The one-dimensional soft-Coulomb model of H₃⁺

Two electrons on a continuous line repel by w(r) = 1/√(r² + 0.25), in atomic units. Fixed nuclei of charges 1, 1 and 1 at x = −2.75, 1.25 and 2.75 attract each with v(x) = −1/√((x + 2.75)² + 0.25) − 1/√((x − 1.25)² + 0.25) − 1/√((x − 2.75)² + 0.25). E is the lowest triplet, and E′ the second triplet. Nuclear repulsion is not included.

Bounds, including those on v and orbital energies, are rounded outwards (lower ones down, upper ones up). Gaps come from the printed numbers.

Cutting the line at ±10 with Neumann conditions can only lower E, and v ≥ −0.331 outside. With one or two electrons out there, their repulsion dropped and the rest bounded as below, the energy is at least −2.318 − 0.331 = −2.649 or −2 × 0.331 = −0.662. So a lower bound for |x| < 10 holds on the whole line, up to −2.649.

At the nuclei, v(−2.75) = −2 − 1/√16.25 − 1/√30.5 = −2.429, v(1.25) = −1/√16.25 − 2 − 1/√2.5 = −2.881 and v(2.75) = −1/√30.5 − 1/√2.5 − 2 = −2.814. Inside the cuts, orbitals 1 to 5 have energies of at least −2.318, −1.641, −1.541, −0.905, −0.645. Dropping w gives E ≥ −2.318 − 1.641 = −3.959.

A preliminary trial state gives E ≤ −3.71. Bazley's inequality w ≥ P[P(w + c)⁻¹P]⁻¹P − c holds for any projection P and shift c > 0. If P keeps the orbital products with energy under the cutoff −3.71 + c, all others stay at or above −3.71, and a finite matrix gives the bound. For the orbitals (1,2) alone, ⟨w⟩ ≈ 0.348 − 0.047 ≈ 0.301 would become 1/1.767 − 0.3 ≈ 0.266 at c = 0.3. The cutoff −3.41 keeps (1,2) and (1,3), where 1/(w + 0.3) ≈ [[1.767, −0.278], [−0.278, 1.304]]. From unrounded entries and orbital energies, H becomes [[−3.672, 0.125], [0.125, −3.365]], which gives −3.717. The final trial state's main configurations in the first eight orbitals have these uncertified weights.
orbitals | energy | in that matrix's lowest state | in the final trial state
(1,2) | −2.318 − 1.641 = −3.959 | 0.8883 | 0.8802
(1,3) | −2.318 − 1.541 = −3.859 | 0.1117 | 0.1133
(2,3) | −1.641 − 1.541 = −3.182 | left out | 0.0035
(1,4) | −2.318 − 0.905 = −3.223 | left out | 0.0026
(1,5) | −2.318 − 0.645 = −2.963 | left out | 0.0002
all others | – | under 0.0005 | 0.0002

Rayleigh–Ritz with walls at ±10 gives upper bounds, and gaps are relative to w's effect, 0.245.
c | cutoff | Neumann states | lower | upper | gap | time
0.3 | −3.41 | 2 | −3.7164 | −3.7078 | 3.5% | 20 ms
1 | −2.71 | 6 | −3.71397 | −3.71345 | 0.21% | 20 ms
2 | −1.71 | 23 | −3.713856 | −3.713776 | 0.033% | 20 ms
5 | 1.29 | 112 | −3.7138358 | −3.7138282 | 0.0031% | 30 ms
So −3.7138358 ≤ E ≤ −3.7138282. Removing one electron leaves H₃²⁺ in [−2.31712, −2.31711], costing 1.3967082 to 1.3967258.

The same method encloses the other state.
state | bound without w (inside the cuts) | main orbitals and weight | lower | upper | minus E
second triplet | −3.859 | (1,3), 85% | −3.2947749 | −3.2947698 | [0.4190533, 0.4190660]

Moving the three nuclei gives:
spacings | nuclear repulsion | that plus E | E′ − E
3, 0.5 | w(0.5) + w(3) + w(3.5) = 2.0259 | [−2.35512, −2.35511] | [0.69974, 0.69979]
3.5, 1 | w(1) + w(3.5) + w(4.5) = 1.3981 | [−2.63836, −2.63835] | [0.56215, 0.56220]
4, 1.5 | w(1.5) + w(4) + w(5.5) = 1.06159649 | [−2.6522394, −2.6522317] | [0.4190533, 0.4190660]
4.5, 2 | w(2) + w(4.5) + w(6.5) = 0.8593 | [−2.59082, −2.59081] | [0.29075, 0.29079]
5.5, 3 | w(3) + w(5.5) + w(8.5) = 0.6273 | [−2.46510, −2.46508] | [0.12051, 0.12055]
So along this path the total has a local minimum between (3.5, 1) and (4.5, 2).